Three proposed lower bounds for three attracting masses, 2, 2 and 5

In the 3D continuum (ħ = 1), three particles with masses 2, 2 and 5 have
H = p₁²/4 + p₂²/4 + p₃²/10 − 3/r₁₂ − 1/r₁₃ − 2/r₂₃.
E is the bottom of the spectrum at zero total momentum, with no exchange symmetry imposed.
Test these claims.
(a) Give the pairs 4/9, 7/9 and 7/9 of their own relative kinetic energy, which divides their ground states by those numbers: E ≥ −(9/2)/(4/9) − (5/7)/(7/9) − (20/7)/(7/9).
(b) The local energy of exp(−3r₁₂/2 − 5r₁₃/7 − 10r₂₃/7) is at least its value for a large triangle, where the 1/r terms vanish and no cosine exceeds 1: E ≥ (−9/2 − 5/7 − 20/7 − 15/7 − 30/7 − 40/49)/4.
(c) The local energy of exp(−3r₁₂ − 10r₁₃/7 − 20r₂₃/7) is −113/14 − (15/7)·cos θ₁ − (30/7)·cos θ₂ − (40/49)·cos θ₃, with θᵢ the angle at i. A triangle's cosines sum to at most 3/2, at 60°, so E ≥ −113/14 − (15/7 + 30/7 + 40/49)/2.

Final and intermediate bounds are rounded outwards (lower ones down, upper ones up) unless marked otherwise, with their coefficients rounded in the safe direction. Gaps come from the printed bounds.

1. A trial state. Any state's mean energy bounds E from above. Put r₁₂ = x + y, r₁₃ = x + z, r₂₃ = y + z, with volume r₁₂r₁₃r₂₃ dx dy dz. For the weight exp(−αx − βy − γz), let Π = αβγ. In units of 1/Π³, the overlap (the integral of 1) is 2(α + β + γ)(αβ + αγ + βγ) − 4Π, and the integral of 1/r₁₂ is 2α²β² + (α + β + γ)Π. By parts, ψ = e^(−F) has ⟨p²⟩ = ⟨∇²F⟩/2. Take ψ = exp(−2r₁₂ − 3r₁₃/2 − 2r₂₃).
ψ² has (α, β, γ) = (7, 8, 7), Π = 392 and overlap 2·22·161 − 4·392 = 5516. 1/r₁₂ gives 2·56² + 8624 = 14896, 1/r₁₃ gives 2·49² + 8624 = 13426 and 1/r₂₃ gives 2·56² + 8624 = 14896.
Then p₁² gives 2·14896 + (3/2)·13426 = 49931, p₂² gives 2·14896 + 2·14896 = 59584 and p₃² gives (3/2)·13426 + 2·14896 = 49931. The kinetic energy is (1/4)·49931 + (1/4)·59584 + 0.1·49931 = 32371.85 and the net attraction is 3·14896 + 13426 + 2·14896 = 87906.
Multiplying the exponents by λ gives ⟨H⟩ ≤ 5.8688λ² − 15.936λ. At λ ≈ 1.358, E ≤ −15.936²/(4·5.8688) ≤ −10.81.

2. A bound that holds. Each of these momenta is conjugate to its pair's separation, and is squared using p₁ + p₂ + p₃ = 0:
k₁₂ = 0.6p₁ − 0.4p₂, k₁₂² = 0.6p₁² + 0.4p₂² − 0.24p₃²
k₁₃ = p₁/2 − p₃/2, k₁₃² = p₁²/2 − p₂²/4 + p₃²/2
k₂₃ = p₂/2 − p₃/2, k₂₃² = −p₁²/4 + p₂²/2 + p₃²/2
The kinetic energy is at least 45k₁₂²/112 + k₁₃²/7 + k₂₃²/4, term by term:
p₁²: 0.6·(45/112) + (1/2)(1/7) − (1/4)(1/4) = 1/4
p₂²: 0.4·(45/112) − (1/4)(1/7) + (1/2)(1/4) = 1/4
p₃²: −0.24·(45/112) + (1/2)(1/7) + (1/2)(1/4) = 0.1
As ak² − g/r ≥ −g²/(4a), E ≥ −(9/(45/112) + 1/(1/7) + 4/(1/4))/4 = −11.35.

3. The claims.
(a) comes to −14.72 (rounded down), and is sound. At zero total momentum the pairs' kinetic energies add up to the total with the weights (mᵢ + mⱼ)/9, which are 4/9, 7/9 and 7/9.
(b) comes to −3.83 (rounded down), and is false: the trial state lies at least 6.98 below it. Those exponents are half the cusp values, so −3/(2r₁₂) − 1/(2r₁₃) − 1/r₂₃ is left over and the local energy has no lower bound.
(c) comes to −11.69 (rounded up). That's true, as E ≥ −11.35, but the argument fails. With unequal weights the equilateral triangle isn't the worst: the cosine terms reach 30/7 + 15/7 − 40/49 ≈ 5.612, not 3.622.

Result: −11.35 ≤ E ≤ −10.81. Relative to the trial state's total binding, 10.81, the gaps are 5.0% (shared kinetic energy) and 36.2% (claim (a)).